Counting the bound states of the well r e^(−r) − r e^(−2r)

In the continuum in three dimensions, H = −∇² + V(r) (ħ = 1, mass ½), with V(r) = −50(r e^(−r) − r e^(−2r)). For E = 0, −4 and −8, limit the number N(ℓ) of levels below E with angular momentum ℓ, and the total Σ(2ℓ + 1)N(ℓ).

Limits and their constants are rounded outwards to the digits shown (lower ones down, upper ones up), before being turned into whole counts. The tables' limits and the percentages come from the printed numbers.

In t = ln r, N(ℓ) counts the levels of −d²/dt² − q below −λ², where λ = ℓ + ½ and q = r²(E − V). At E = 0, q = 50r³(1 − e^(−r))e^(−r), which peaks at r ≈ 3.1. As q ≤ 64.11 ≤ 8.5², only ℓ ≤ 7 can count (Hardy). Each nodal interval needs its own share of ∫q₊^p dt, where q₊ = max(q, 0) (Bargmann for p = 1, otherwise Glaser–Martin–Grosse–Thirring):
∫q₊ dt = 87.5, times 1/2, gives N ≤ 43.75/λ
∫q₊² dt = 122478125/31104 ≈ 3937.7, times 3/16, gives N ≤ 738.4/λ³
∫q₊⁴ dt ≈ 1.1402×10⁷, times 945/8192, gives N ≤ 1316000/λ⁷
Solvable wells in t, with y ∝ r^b, give both limits. Pöschl and Teller's c + Ay/(1 + y)² has ⌈(√(A + b²/4) − 2√(λ² − c))/b − ½⌉ levels. A negative count means none. Interval arithmetic proves:
(a) Aimed at ℓ = 5, y = (r/3.1)² allows q ≥ −46.66 + 440y/(1 + y)², so N ≥ ⌈10.000 − √(λ² + 46.66)⌉.
(b) Aimed at ℓ = 0, y = (r/2.8)^(5/2) allows q ≥ −7.95 + 256y/(1 + y)², so N ≥ ⌈5.919 − 4√(λ² + 7.95)/5⌉.
(c) Aimed at ℓ = 5, y = (r/3.1)³ allows q ≤ 10.16 + 220y/(1 + y)², so N ≤ ⌈4.470 − 2√(λ² − 10.16)/3⌉ for λ² > 10.16.
(d) Aimed at ℓ = 0, y = (r/2.9)³ allows q ≤ 0.06 + 312y/(1 + y)², so N ≤ ⌈5.410 − 2√(λ² − 0.06)/3⌉.
The table has the three integral limits that depend on λ, which are to be rounded down, and the lettered ones, which are to be rounded up. Then come the range that all the limits prove, and the true N from a validated node count.
ℓ | p=1 | p=2 | p=4 | (a) | (b) | (c) | (d) | proved | N
0 | 87.5 | 5910 | 169000000 | 3.15 | 3.62 | none | 5.12 | 4–6 | 5
1 | 29.2 | 219 | 77100 | 3.006 | 3.36 | none | 4.43 | 4–5 | 4
2 | 17.5 | 47.3 | 2160 | 2.72 | 2.90 | none | 3.76 | 3–4 | 4
3 | 12.5 | 17.3 | 205 | 2.32 | 2.32 | 3.51 | 3.09 | 3–4 | 3
4 | 9.73 | 8.11 | 35.3 | 1.82 | 1.67 | 2.36 | 2.42 | 2–3 | 3
5 | 7.96 | 4.44 | 8.65 | 1.23 | 0.97 | 1.49 | 1.75 | 2 | 2
6 | 6.74 | 2.69 | 2.69 | 0.57 | 0.25 | 0.70 | 1.08 | 1 | 1
7 | 5.84 | 1.76 | 0.99 | −0.15 | −0.50 | −0.05 | 0.42 | 0 | 0
The total, 120, is bracketed by 4 + 12 + 15 + 21 + 18 + 22 + 13 = 105 and 6 + 15 + 20 + 28 + 27 + 22 + 13 = 131. For ℓ ≤ 7, Bargmann alone allows 654, and all the integrals 485. Numerically, as λ rises from ½, N drops at λ ≈ 1.2570, 3.0012, 4.5530, 5.9951 and 7.3633. These have Σλ ≈ 22.1696 and Σλ³ ≈ 738.097, which are 51% and 99.96% of their Lieb–Thirring limits, 43.75 and 738.4.

At E = −4, q = −4r² + 50r³e^(−r) − 50r³e^(−2r), which peaks at r ≈ 2.4 and vanishes at 0.373 and 3.85. As q ≤ 33.99 ≤ 6.5², only ℓ ≤ 5 can count. The integrals are about 32.103, 788.35 and 651800, so N ≤ 16.06/λ, 147.9/λ³ and 75190/λ⁷.
Morse's c + A(2y − y²) has ⌈(√A − √(λ² − c))/|b| − ½⌉ levels.
(a) Aimed at ℓ = 4, y = r/2.4 allows q ≥ −63.67 + 97(2y − y²), so N ≥ ⌈9.348 − √(λ² + 63.67)⌉.
(b) Aimed at ℓ = 0, y = (r/2.6)² allows q ≥ −2.43 + 34(2y − y²), so N ≥ ⌈2.415 − √(λ² + 2.43)/2⌉.
(c) Aimed at ℓ = 4, y = (r/2.3)⁴ allows q ≤ 4.68 + 124y/(1 + y)², so N ≤ ⌈2.329 − √(λ² − 4.68)/2⌉ for λ² > 4.68.
(d) Aimed at ℓ = 0, y = (r/2.1)⁴ allows q ≤ 0.07 + 188y/(1 + y)², so N ≤ ⌈2.965 − √(λ² − 0.07)/2⌉.
ℓ | p=1 | p=2 | p=4 | (a) | (b) | (c) | (d) | proved | N
0 | 32.2 | 1190 | 9630000 | 1.35 | 1.59 | none | 2.76 | 2–3 | 2
1 | 10.8 | 43.9 | 4410 | 1.22 | 1.33 | none | 2.23 | 2–3 | 2
2 | 6.43 | 9.47 | 124 | 0.98 | 0.94 | 1.71 | 1.73 | 1–2 | 2
3 | 4.59 | 3.45 | 11.7 | 0.63 | 0.49 | 0.96 | 1.23 | 1 | 1
4 | 3.57 | 1.63 | 2.02 | 0.18 | 0.03 | 0.36 | 0.72 | 1 | 1
5 | 2.92 | 0.89 | 0.50 | −0.35 | −0.45 | −0.19 | 0.22 | 0 | 0
The total, 34, is bracketed by 2 + 6 + 5 + 7 + 9 = 29 and 3 + 9 + 10 + 7 + 9 = 38.

At E = −8, q = −8r² + 50r³e^(−r) − 50r³e^(−2r), which peaks at r ≈ 2.0 and vanishes at 0.642 and 2.80. As q ≤ 14.83 ≤ 4.5², only ℓ ≤ 3 can count. The integrals are about 10.867, 118.65 and 18782, so N ≤ 5.434/λ, 22.25/λ³ and 2167/λ⁷.
(a) Aimed at ℓ = 0, y = (r/2)² allows q ≥ −4.69 + 19(2y − y²), so N ≥ ⌈1.679 − √(λ² + 4.69)/2⌉.
(b) Aimed at ℓ = 2, y = (r/1.9)⁴ allows q ≤ 0.07 + 60y/(1 + y)², so N ≤ ⌈1.500 − √(λ² − 0.07)/2⌉.
(c) Aimed at ℓ = 0, y = (r/1.7)⁶ allows q ≤ 0.05 + 112y/(1 + y)², so N ≤ ⌈4/3 − √(λ² − 0.05)/3⌉.
ℓ | p=1 | p=2 | p=4 | (a) | (b) | (c) | proved | N
0 | 10.9 | 178 | 278000 | 0.56 | 1.29 | 1.19 | 1–2 | 1
1 | 3.63 | 6.60 | 127 | 0.36 | 0.77 | 0.84 | 1 | 1
2 | 2.18 | 1.43 | 3.56 | 0.02 | 0.26 | 0.51 | 1 | 1
3 | 1.56 | 0.52 | 0.34 | −0.38 | −0.24 | 0.17 | 0 | 0
The total, 9, is bracketed by 1 + 3 + 5 = 9 and 2 + 3 + 5 = 10.